H at 0.6 bohr from a dielectric: finding a lower bound with a short, complete proof

An electron is kept in z > 0 by a hard wall, and is at distance b from a nucleus B of charge 1, fixed on the z axis at z = 0.6. Its distance from B's mirror image A is a. The medium behind the wall gives each charge an image of −0.5 times that charge. E is the ground-state energy. In atomic units, without the constant Coulomb energy between A and B,
  H = −∇²/2 + V, with V = 1/(2a) − 1/b − 1/(8z).
A large variational calculation gives a computed E, which guides the searches but is not used in the proofs. The task is to prove a lower bound without a basis set, and to find an upper bound.

The configurations are 0 ≤ a − b ≤ 1.2 ≤ a + b. Let c = (a² + b² − 1.44)/(2ab), the cosine of the angle between the directions to A and B. Also z = (a² − b²)/2.4. The lowest state is unique and has no nodes, so it is a function of a and b. With Δ = ∇²,
  |∇a|² = 1, |∇b|² = 1, ∇a·∇b = c, Δa = 2/a, Δb = 2/b.

The local energy of φ = exp(−S) is
  W = Hφ/φ = V + ΔS/2 − |∇S|²/2.
For any state ψ of this form, integration by parts gives ⟨ψ|H − W|ψ⟩ = ∫|∇ψ − ψ∇φ/φ|²/2 ≥ 0, so E ≥ inf W (Barta's inequality). Here S must be finite inside the region. It may have cusps, but no kink across a surface, which would add a delta function to W. To be checked by hand, the proof must be short, so allow at most 35 terms in the numerator of W minus a constant, as one fraction in a and b. Limits are for ε → 0⁺. Proved bounds are rounded outwards, the window comes from the printed bounds, and its percentage is rounded up.

A beam search adds simple terms to S one at a time, within that limit, with constants sized from the variational calculation. At each step it keeps up to three forms of S, judged by their gap to the computed E and the length of the numerator, and in all it tries about 15. The steps below retrace the start of the winning form, and show in hindsight that all but the last fall short of the final bound. Each new term is compared with others that are picked afterwards, from those that do clearly worse, or from the best few of those that are too long for the search.

Start with S = αb + βa + γ ln(a² − b²), for which
  W = (2β + 1)/(2a) + (α − 1)/b − 1/(8z) − 2γa²/(a² − b²)² − 2γb²/(a² − b²)² + 4γabc/(a² − b²)² − (β + 2γa/(a² − b²))²/2 − (α − 2γb/(a² − b²))²/2 − c(α − 2γb/(a² − b²))(β + 2γa/(a² − b²)).
A search over simple configurations finds a few that bound inf W from above.
  At a = 1.1, b = 0.1 (between A and B), W is W₁ = −α²/2 + αβ + 2αγ − β²/2 − 2βγ − 2γ² + 10α + 10β/11 − 2γ − 431/44.
  At a = 6.2, b = 5 (on the axis), W is W₂ = −α²/2 − αβ − 5αγ/28 − β²/2 − 5βγ/28 − 25γ²/1568 + α/5 + 5β/31 − 25γ/1568 − 4919/34720.
  At a = 3.2, b = 3, W is W₃ = −α²/2 − 89αβ/96 + 5αγ/93 − β²/2 − 335βγ/496 − 1800γ²/961 + α/3 + 5β/16 − 1800γ/961 − 1247/2976.
So inf W ≤ W₁/16 + W₂/4 + 11W₃/16 = −α²/2 − 1267αβ/1536 + 611αγ/5208 − β²/2 − 35219βγ/55552 − 8539049γ²/6027392 + 217α/240 + 27235β/87296 − 8539049γ/6027392 − 17153593/18332160, which is concave. Whatever the coefficients, that is at most −0.188.

Some candidates for a term δf, with all the coefficients optimized (computed):
  f | terms in the numerator | best δ | inf W
  a/(5 + b) | 54 | 4.2 | −0.25
  a² | 33 | no gain (meaning under about 1% of what is left to gain)
  ln(a) | 27 | 0.74 | −0.26
  ln(a + b) | 25 | 0.61 | −0.16
The winning form has f = ln(a + b), for which Δf = 2/(a(a + b)) + 2/(b(a + b)) − 2(1 + c)/(a + b)², so that S = αb + βa + γ ln(a² − b²) + δ ln(a + b).
The winning form has one more term, a² − b², which raises inf W to about −0.134 (computed). But no short proof is found beyond this step, so stop here.
This step's optimum has α ≈ 0.494, β ≈ −0.0468, γ ≈ −0.721 and δ ≈ 0.607, and gives inf W ≈ −0.157. To leave room to round the coefficients, aim for E ≥ −0.16. No short proof of that is found, so settle for E ≥ −0.17. The best bound proved along the way is E ≥ −0.14, with S = 21b/40 − a/10 − 4 ln(a² − b²)/5 + 3 ln(a + b)/5 + (a² − b²)/40, but its proof is not short enough to check by hand.

Round the coefficients to fractions one at a time, optimizing the rest again. Repeat with larger denominators, and keep the shortest proof found. With S = b/2 − a/20 − 3 ln(a² − b²)/4 + 3 ln(a + b)/5,
  ∂S/∂a = −1/20 + 3/(5(a + b)) − 3a/(2(a² − b²)) = −(18a + 12b + a² − b²)/(20(a² − b²))
  ∂S/∂b = 1/2 + 3/(5(a + b)) + 3b/(2(a² − b²)) = (6a + 9b + 5a² − 5b²)/(10(a² − b²))
  ΔS = −1/(10a) + 1/b + 6/(5a(a + b)) + 6/(5b(a + b)) − 6(1 + c)/(5(a + b)²) + 3a²/(a² − b²)² + 3b²/(a² − b²)² − 6abc/(a² − b²)²
Multiply W + 0.17 by D = 20000ab(a² − b²)², which is positive, one part at a time:
  D(V + 0.17) = −6000a³b + 6000ab³ − 20000a⁵ + 10000a⁴b + 40000a³b² − 20000a²b³ − 20000ab⁴ + 10000b⁵ + 3400a⁵b − 6800a³b³ + 3400ab⁵
  DΔS/2 = 8640a² + 25920ab + 8640b² + 6000a⁴ − 12000a²b² + 6000b⁴ + 10000a⁵ − 1000a⁴b − 20000a³b² + 2000a²b³ + 10000ab⁴ − 1000b⁵
  D|∇S|²/2 = 25ab(18a + 12b + a² − b²)² − 2(18a + 12b + a² − b²)(6a + 9b + 5a² − 5b²)(−36 + 25a² + 25b²) + 100ab(6a + 9b + 5a² − 5b²)²
    = 7776a² + 16848ab + 7776b² + 6912a³ + 4968a²b − 6912ab² − 4968b³ − 5040a⁴ + 10080a²b² − 5040b⁴ − 4800a⁵ + 3450a⁴b + 9600a³b² − 6900a²b³ − 4800ab⁴ + 3450b⁵ − 250a⁶ + 2525a⁵b + 250a⁴b² − 5050a³b³ + 250a²b⁴ + 2525ab⁵ − 250b⁶
  N = D(W + 0.17) = 864a² + 9072ab + 864b² − 6912a³ − 4968a²b + 6912ab² + 4968b³ + 11040a⁴ − 6000a³b − 22080a²b² + 6000ab³ + 11040b⁴ − 5200a⁵ + 5550a⁴b + 10400a³b² − 11100a²b³ − 5200ab⁴ + 5550b⁵ + 250a⁶ + 875a⁵b − 250a⁴b² − 1750a³b³ − 250a²b⁴ + 875ab⁵ + 250b⁶
Put a = 3/5 + 3v/5 + w and b = 3/5 − 3v/5 + w, with 0 ≤ v ≤ 1 and w ≥ 0. Then
  125N = 486000 − 1671840v + 1620000w + 2503872v² − 6220800vw + 1350000w² − 1283040v³ + 10316160v²w − 6804000vw² − 34992v⁴ − 4924800v³w + 10540800v²w² − 1800000vw³ − 116640v⁴w − 4644000v³w² + 2628000v²w³ − 97200v⁴w² + 990000v²w⁴
    = 80w(1 − 3v)²(1 − v)(4451 + 6375w) + 3000w(1 − v − vw)²(299 + 240w) + 233280(1 − v)(1 − v − vw)² + 30000w²(2 − 3vw)² + 8v(1 − v²)(4860 + 35964v + 60445vw + 12150vw²) + 40(1 − v)⁴(6318 + 9173w) + 459760v²w + 214160v³w + 46320v²w² + 179280v³w² + 291000v²w³
In the final forms, every term is a product of squares and of factors that are nonnegative in the allowed ranges, so W ≥ −0.17 everywhere, and E ≥ −0.17.

For an upper bound, try ψ = P exp(−S), with S = α(a + b) and P equal to (a² − b²) times a polynomial. With the parameters optimized (computed), a constant polynomial gives −0.1126.
For one more term in it, 13 candidates are tried. The best, and a few of those that do clearly worse, would give:
  a⁴: −0.1155
  b⁴: −0.1149
  a: −0.1126
  ab: −0.1148
  b³: −0.1171
Keep b³.

Take S = (a + b)/2 and P = (43 + b³)(a² − b²). By the variational principle E ≤ ⟨WP² + |∇P|²/2⟩/⟨P²⟩, where ⟨X⟩ is the mean of X with weight exp(−2S). Here
  W = V + ΔS/2 − |∇S|²/2 = 1/a − 1/(2b) − 1/(8z) − 1/4 − c/4
  P² = 1849a⁴ − 3698a²b² + 1849b⁴ + 86a⁴b³ − 172a²b⁵ + 86b⁷ + a⁴b⁶ − 2a²b⁸ + b¹⁰
  |∇P|²/2 = 3698a² + 3698b² − 7396abc − 86a²b³ + 430b⁵ + 258a³b²c − 602ab⁴c + 9a⁴b⁴/2 − 13a²b⁶ + 25b⁸/2 + 6a³b⁵c − 10ab⁷c
Put a = 0.6(λ + μ) and b = 0.6(λ − μ). The volume element is proportional to λ² − μ², with μ from 0 to 1 and λ from 1 to ∞. Every integrand is then a polynomial times exp(−kλ), and the integrals Aₙ of λⁿ exp(−kλ) obey Aₙ = A₀ + nAₙ₋₁/k.
With the exact means, ⟨P²⟩ ≈ 32645 and ⟨WP² + |∇P|²/2⟩ ≈ −3804.5, which proves E ≤ −0.1165.

Together, −0.17 ≤ E ≤ −0.1165, a window of 0.0535. The continuum starts at −0.0078125, so the state is bound, and the window is at most 50% of its binding energy.